Levels of a potential that changes its power, bounded by its classical partition function

In the continuum in three dimensions, H = −∇² + V(r) (ħ = 1, mass ½), with V(r) = 30(1 + r²)^(3/2). Bound the lowest level E for ℓ = 0, 1, 2, 4, 7, 8 and 9, from integrals of the Boltzmann factor e^(−tV). Errors, in brackets, are relative to the kinetic energy.

Bounds are rounded outwards (lower ones down, upper ones up). Errors come from the printed numbers, unless stated otherwise.

Dividing out r^ℓ makes each of these levels a ground state in D = 3 + 2ℓ dimensions. There the classical partition function is Z = cJ/t^(D/2), with J = ∫r^(D−1) e^(−tV) dr and c = 2^(1−D)/Γ(D/2). Golden–Thompson gives e^(−tE) ≤ Z for every t (Symanzik's bound). One can instead bound the kinetic energy by the density's entropy (log-Sobolev), and then use Gibbs' variational principle. That raises the bound to E ≥ (D ln(e/2) − ln Z)/t, which is exact for an oscillator. For comparison, Hardy's inequality gives E ≥ min[V + 0.25(D − 2)²/r²]. From above, ψ = e^(−tV/2) has the energy ⟨V⟩ + 0.25t²⟨V′²⟩, where V′ = 90r√(1 + r²). Integrals are enclosed in interval arithmetic, and errors are measured from the middle of a validated node count's interval.

For ℓ = 0, D = 3, c = 1/(2√π) and 50.9303 < E < 50.9304, with a kinetic energy near 10.8.
- Hardy's inequality gives the minimum of V + 0.25/r², at r ≈ 0.27, so E ≥ 36.7 (132%).
- Symanzik, at t = 0.19: J ≈ 0.00005416 and ln Z ≈ −8.598, so E ≥ 45.2 (53%).
- Log-Sobolev, at t = 0.139: J ≈ 0.000389102, so tE is at least about 0.92056 + 6.15726, and E ≥ 50.919 (0.11%). Numerically, Gibbs' step causes 73% of the unrounded error.
- The trial state, at t = 0.14: ⟨V⟩ ≈ 40.0333 and ⟨V′²⟩ ≈ 2230.56, so E ≤ 50.964 (0.31%).

The log-Sobolev bound in the other sectors:
ℓ | c | t | J | ln Z | lower
1 | 1/(12√π) | 0.136 | 0.000093219 | −7.3501 | 65.326 (0.11%)
2 | 1/(120√π) | 0.133 | 0.000037138 | −8.4998 | 80.058 (0.12%)
4 | 1/(30240√π) | 0.129 | 0.000013146 | −10.8650 | 110.390 (0.12%)
7 | 1/(518918400√π) | 0.123 | 0.000011645 | −14.1879 | 157.759 (0.11%)
8 | 1/(17643225600√π) | 0.122 | 0.000013462 | −15.3961 | 173.986 (0.11%)
9 | 1/(670442572800√π) | 0.12 | 0.000019121 | −16.4055 | 190.411 (0.11%)

The other two lower bounds, the trial state's upper bound, and the true level with its uncertified kinetic energy:
ℓ | Hardy | Symanzik | trial state | E between | ⟨T⟩
1 | 50.6 (80%) | 55.6 (53%) | 65.409 (0.34%) | 65.3466 and 65.3467 | 18.4
2 | 64.9 (58%) | 66.3 (52%) | 80.182 (0.35%) | 80.0892 and 80.0893 | 26.3
4 | 94.4 (37%) | 88.0 (52%) | 110.60 (0.37%) | 110.4422 and 110.4423 | 42.8
7 | 140.9 (25%) | 121.8 (52%) | 158.08 (0.35%) | 157.8380 and 157.8381 | 69.0
8 | 156.8 (22%) | 133.4 (52%) | 174.35 (0.35%) | 174.0733 and 174.0734 | 78.1
9 | 173.0 (20%) | 145.1 (52%) | 190.79 (0.32%) | 190.5072 and 190.5073 | 87.3

Hardy beats Symanzik for ℓ = 4, 7, 8 and 9, but never beats log-Sobolev here.